Barta's bound for the Heisenberg model on a 17-site fragment of the square lattice

For 17 spins 1/2, H = Σ Sᵢ·Sⱼ over 24 bonds: the path 12–13–…–16, 1–2, 1–5, 2–3, 2–6, 3–7, 4–5, 4–8, 5–6, 5–9, 6–7, 6–10, 7–11, 8–9, 8–12, 9–10, 9–13, 10–11, 10–14, 11–15, 15–17. Bound the lowest energy E with total Sᶻ = 3/2, and the step from E to the lowest energy with Sᶻ = 5/2.

Bounds are rounded outwards (lower ones down, upper ones up) unless marked “about”. Errors and the step's range come from the printed bounds.

Rotating the sublattice {2,5,7,8,10,13,15} by π about z (Marshall) makes every exchange element −1/2, so E ≥ min Hψ/ψ for any ψ > 0 on the 19,448 configurations with 7 spins down. By Lieb–Mattis the ground state has spin (10 − 7)/2 = 3/2, so E is its energy. If a counts antiparallel bonds, ψ = 1 has Hψ/ψ = 6 − a. As a is at most 24 and averages 24×2×7×10/(17×16) = 210/17, −18 ≤ E ≤ −6.352.

Take ψ = tᵃ with t = 1.28. Exchanging an antiparallel bond's spins adds −½t^(the change in a) to the diagonal energy. The worst configuration at each a:
a | configurations | down spins of the worst | Hψ/ψ
24 | 1 | {2,5,7,8,10,13,15} | −6 − ½(8t⁻³ + 4t⁻⁴ + 8t⁻⁵ + 4t⁻⁶) ≥ −10.272
21 | 8 | {2,5,7,8,10,12,15} | −4.5 − ½(t³ + 2t⁻¹ + 7t⁻³ + 5t⁻⁴ + 4t⁻⁵ + 2t⁻⁶) ≥ −9.740
20 | 23 | {2,5,7,9,10,12,15} | −4 − ½(2t + 1 + 3t⁻¹ + t⁻² + 7t⁻³ + 3t⁻⁴ + 3t⁻⁵) ≥ −9.922
19 | 74 | {2,5,7,8,11,13,15} | −3.5 − ½(t⁵ + 5t⁻¹ + t⁻² + 8t⁻³ + 4t⁻⁴) ≥ −10.129
18 | 175 | {2,5,6,7,8,13,15} | −3 − ½(t⁶ + 1 + 3t⁻¹ + 4t⁻² + 9t⁻³) ≥ −10.238
17 | 414 | {2,4,6,7,9,13,15} | −2.5 − ½(t² + 2t + 4 + 4t⁻¹ + 2t⁻² + 4t⁻³) ≥ −9.726
16 | 901 | {2,6,7,8,9,13,15} | −2 − ½(4t² + 2t + 2 + 4t⁻¹ + 4t⁻³) ≥ −10.073
15 | 1600 | {3,5,6,8,9,10,15} | −1.5 − ½(t⁵ + t² + 5t + 1 + 3t⁻¹ + 4t⁻³) ≥ −9.863
14 | 2508 | {1,3,5,9,11,13,15} | −1 − ½(t⁴ + t³ + 2t² + 3t + 2 + 5t⁻¹) ≥ −9.903
13 | 3320 | {1,2,8,9,10,11,15} | −0.5 − ½(t⁴ + t³ + 3t² + 5t + 3t⁻¹) ≥ −9.721
12 | 3587 | {2,6,8,9,10,16,17} | −½(4t³ + 2t² + 6t) ≥ −9.673
11 | 2986 | {5,6,7,9,10,13,16} | 0.5 − ½(2t⁵ + t³ + 2t² + 4t + 2) ≥ −9.183
10 | 1898 | {5,6,7,9,10,11,12} | 1 − ½(3t⁵ + t³ + 2t² + 2t + 2t⁻¹) ≥ −8.903
9 | 1170 | {5…11} | 1.5 − ½(4t⁵ + t³ + t² + t + 1 + t⁻¹) ≥ −8.771
8 | 530 | {4,5,6,7,9,10,11} | 2 − ½(3t⁵ + t⁴ + 2t³ + 2t) ≥ −7.874
7 | 166 | {2,3,6,7,10,11,12} | 2.5 − ½(t⁶ + t⁵ + t⁴ + 2t³ + 2t) ≥ −6.137
6 | 71 | {6,7,10,11,14,15,16} | 3 − ½(t⁶ + 2t⁴ + 3t³) ≥ −5.030
5 | 14 | {1,2,3,5,6,7,16} | 3.5 − ½(t⁶ + 2t⁴ + t³ + t²) ≥ −3.252
4 | 2 | {1…7} | 4 − ½(2t⁶ + t⁴ + t³) ≥ −2.789
So E ≥ −10.272. Raising t worsens the row a = 18, and lowering it a = 24. Numerically, those values of a hold 11% and 18% of the true state's weight.

For comparison, H is the sum of the stars of 3 and 4 bonds around {2,5,7,8,10,13,15}, with the minima −(3 + 2)/4 and −(4 + 2)/4, so E ≥ −4×1.25 − 3×1.5 = −9.5.

The eigenvector certifies −8.89524 ≤ E ≤ −8.89523. Barta's and Rayleigh's bounds, each optimized, with parameters counted after symmetry and errors relative to that upper end:
  tᵃ (1 parameter): −10.243 (15%) and −8.226 (7.5%)
  a factor per bond and site (21 parameters, 0.3 s): −9.525 (7.1%) and −8.571 (3.6%)
  + pairs at distance 2 (41 parameters, 0.8 s): −9.404 (5.7%) and −8.744 (1.7%)
  + all pairs (66 parameters, 2 s): −9.249 (4.0%) and −8.801 (1.1%)
Rayleigh's best t is about 1.424, and at its unrounded value Barta's bound is about −14.3.

With 6 spins down, such functions give [−8.363, −7.91]. So by them alone the step lies between −8.363 + 8.801 = 0.438 and −7.91 + 9.249 = 1.339. That sector's eigenvector certifies [−7.94601, −7.94600], and the two eigenvectors narrow the difference to [0.94922, 0.94924].